A correlation in the Ising ferromagnet in a field on a two-dimensional net with coordination 4 and 6

The infinite net has sites A, B and C in each cell (x,y). The bonds are A–A(0,1), A–B(1,0), A–B(1,−1), A–C, A–C(0,−1), B–C, B–C(0,−1) and their translates, where a bare letter means cell 0. Each site has a spin + or −, and δᵢⱼ is 1 for equal spins and 0 otherwise, while uᵢ is 1 for + and 0 for −. The Boltzmann weight has a factor (4/3)^δᵢⱼ for each bond and (3/2)^uᵢ for each site. Up to a shift of the energy's zero, that is H = −ΣJσᵢσⱼ − hΣσᵢ with βJ = 0.144 and βh = 0.203. Bound ⟨δᵢⱼ⟩ on sites B and C, averaged over the lattice's symmetries, in any periodic Gibbs state.

Bounds are rounded outwards (lower ones down, upper ones up), and the gaps between them come from the printed numbers.

Averaging over lattice symmetries keeps a state Gibbs. In a Gibbs state any finite set of free sites has Boltzmann probabilities given its boundary (the Dobrushin–Lanford–Ruelle equations), but the boundary's distribution is unknown. So any quantity's average lies between its least and greatest conditional mean, and terms that average to zero by symmetry may be added to it first. The tables give these conditional means, with one boundary state for each distinct row of means, and in each ⟨X⟩ is the wanted average.

Let site 0 = B be free, with the boundary 1 = A(−1,0), 2 = A(−1,1), 3 = C, 4 = C(0,−1). Take X = (δ₀₃ + δ₀₄)/2, Y = u₀ and V = (u₃ + u₄)/2. By symmetry ⟨Y⟩ = ⟨V⟩.
boundary | odds +:− | X | Y | V | X + (1/5)(Y − V) | X + (2/7)(Y − V)
++++ | 128:27 | 128/155 | 128/155 | 1 | 0.791 | 842/1085
+++− | 8:3 | 1/2 | 8/11 | 1/2 | 0.545 | 0.565
++−− | 3:2 | 2/5 | 3/5 | 0 | 0.520 | 0.571
+−++ | 8:3 | 8/11 | 8/11 | 1 | 0.673 | 0.649
+−+− | 3:2 | 1/2 | 3/5 | 1/2 | 0.520 | 0.529
+−−− | 27:32 | 32/59 | 27/59 | 0 | 0.634 | 0.673
−−++ | 3:2 | 3/5 | 3/5 | 1 | 0.520 | 0.486
−−+− | 27:32 | 1/2 | 27/59 | 1/2 | 29/59 | 0.488
−−−− | 243:512 | 512/755 | 243/755 | 0 | 0.743 | 0.770
X + (1/5)(Y − V) is least at −−+−, so ⟨X⟩ ≥ 29/59. X + (2/7)(Y − V) is greatest at ++++, so ⟨X⟩ ≤ 842/1085.

Let sites 0 = C(0,−1) and 1 = B be free, with the boundary 2 = A(0,−1), 3 = A, 4 = B(0,−1), 5 = A(−1,0), 6 = A(−1,1), 7 = C. Take X = δ₀₁, Y = (δ₀₅ + δ₁₃)/2 and V = (δ₂₄ + δ₆₇)/2. By symmetry ⟨Y⟩ = ⟨V⟩.
boundary | odds ++:+−:−+:−− | X | Y | V | X − (1/15)(Y − V) | X + (2/19)(Y − V)
++++++ | 1024:216:216:81 | 0.7189 | 0.8068 | 1 | 0.732 | 0.6986
+++++− | 128:48:27:18 | 146/221 | 331/442 | 1/2 | 0.644 | 0.687
++++−− | 384:256:81:96 | 480/817 | 0.676 | 1 | 0.609 | 0.553
+++−++ | 128:48:27:18 | 146/221 | 100/221 | 1 | 0.697 | 0.603
+++−+− | 384:256:81:96 | 480/817 | 321/817 | 1/2 | 0.595 | 0.576
+++−−− | 3456:4096:729:1536 | 0.5085 | 0.3285 | 1 | 0.553 | 0.438
++−++− | 8:3:3:2 | 5/8 | 11/16 | 0 | 0.579 | 0.697
++−+−− | 72:48:27:32 | 104/179 | 219/358 | 1/2 | 0.574 | 0.593
++−−++ | 8:3:3:2 | 5/8 | 1/2 | 1/2 | 0.625 | 0.625
++−−+− | 72:48:27:32 | 104/179 | 79/179 | 0 | 0.552 | 0.627
++−−−− | 648:768:243:512 | 0.5343 | 0.3791 | 1/2 | 0.5424 | 0.522
+−++−− | 72:48:27:32 | 104/179 | 100/179 | 1 | 0.610 | 0.535
+−+−++ | 8:3:3:2 | 5/8 | 5/16 | 1 | 0.671 | 0.553
+−+−+− | 72:48:27:32 | 104/179 | 139/358 | 1/2 | 0.588 | 0.569
+−+−−− | 648:768:243:512 | 0.5343 | 0.4687 | 1 | 0.570 | 0.478
+−−+−− | 81:54:54:64 | 145/253 | 1/2 | 1/2 | 0.573 | 0.573
+−−−+− | 81:54:54:64 | 145/253 | 118/253 | 0 | 187/345 | 0.622
+−−−−− | 729:864:486:1024 | 0.565 | 0.548 | 1/2 | 0.562 | 0.570
−+−+−− | 81:54:54:64 | 145/253 | 135/253 | 1 | 0.604 | 0.524
−+−−−− | 729:864:486:1024 | 0.565 | 0.439 | 1 | 0.602 | 0.506
−−−−−− | 6561:7776:7776:16384 | 0.596 | 0.628 | 1 | 0.621 | 0.557
X − (1/15)(Y − V) is least at +−−−+−, so ⟨X⟩ ≥ 187/345. X + (2/19)(Y − V) is greatest at ++++++, so ⟨X⟩ ≤ 0.6986.

Using every such identity gives a linear program for the boundary states' probabilities. Each row below adds one set of free sites, which replaces any that it contains. Gaps are relative to |⟨δᵢⱼ⟩ − 1/2|, the distance from random states, which is 0.137 at the last row's midpoint.
region added | unknowns | ⟨δᵢⱼ⟩ ≥ | ⟨δᵢⱼ⟩ ≤ | gap | time
each single site | 34 | 0.590 | 0.745 | 113% | 0.02 s
C(0,−1), B | 60 | 0.625 | 0.658 | 24% | 0.02 s
B(1,−1), A | 164 | 0.627 | 0.654 | 20% | 0.06 s
A, A(0,1) | 248 | 0.628 | 0.652 | 18% | 0.1 s
B, C, B(0,1) | 284 | 0.630 | 0.648 | 13% | 0.1 s
B(1,−1), A, B(1,0) | 228 | 0.630 | 0.648 | 13% | 0.09 s
C(0,−1), B, C, B(0,1) | 292 | 0.631 | 0.647 | 12% | 0.1 s
C(0,−1), B(1,−1), A, C, B(1,0) | 304 | 0.6339 | 0.6402 | 4.6% | 0.2 s
C(0,−1), B(1,−1), A, B, C, B(1,0) | 492 | 0.6346 | 0.6387 | 3.0% | 0.6 s
C(0,−1), B(1,−1), C(1,−1), A, B, C, B(1,0) | 508 | 0.6348 | 0.6386 | 2.8% | 0.9 s

In row 8, the range is [0.5529, 0.6971] from one region and its own symmetries alone, [0.6171, 0.6625] with identities between single sites and [0.6329, 0.6410] with those between pairs. With the weight (4/3)^(δᵢⱼ) changed to w^(δᵢⱼ), row 8 gives [0.5508, 0.5513] at w = 11/10, [0.5833, 0.5857] at w = 6/5, [0.7912, 0.7974] at w = 5/3 and [0.7218, 0.9623] at w = 5/2.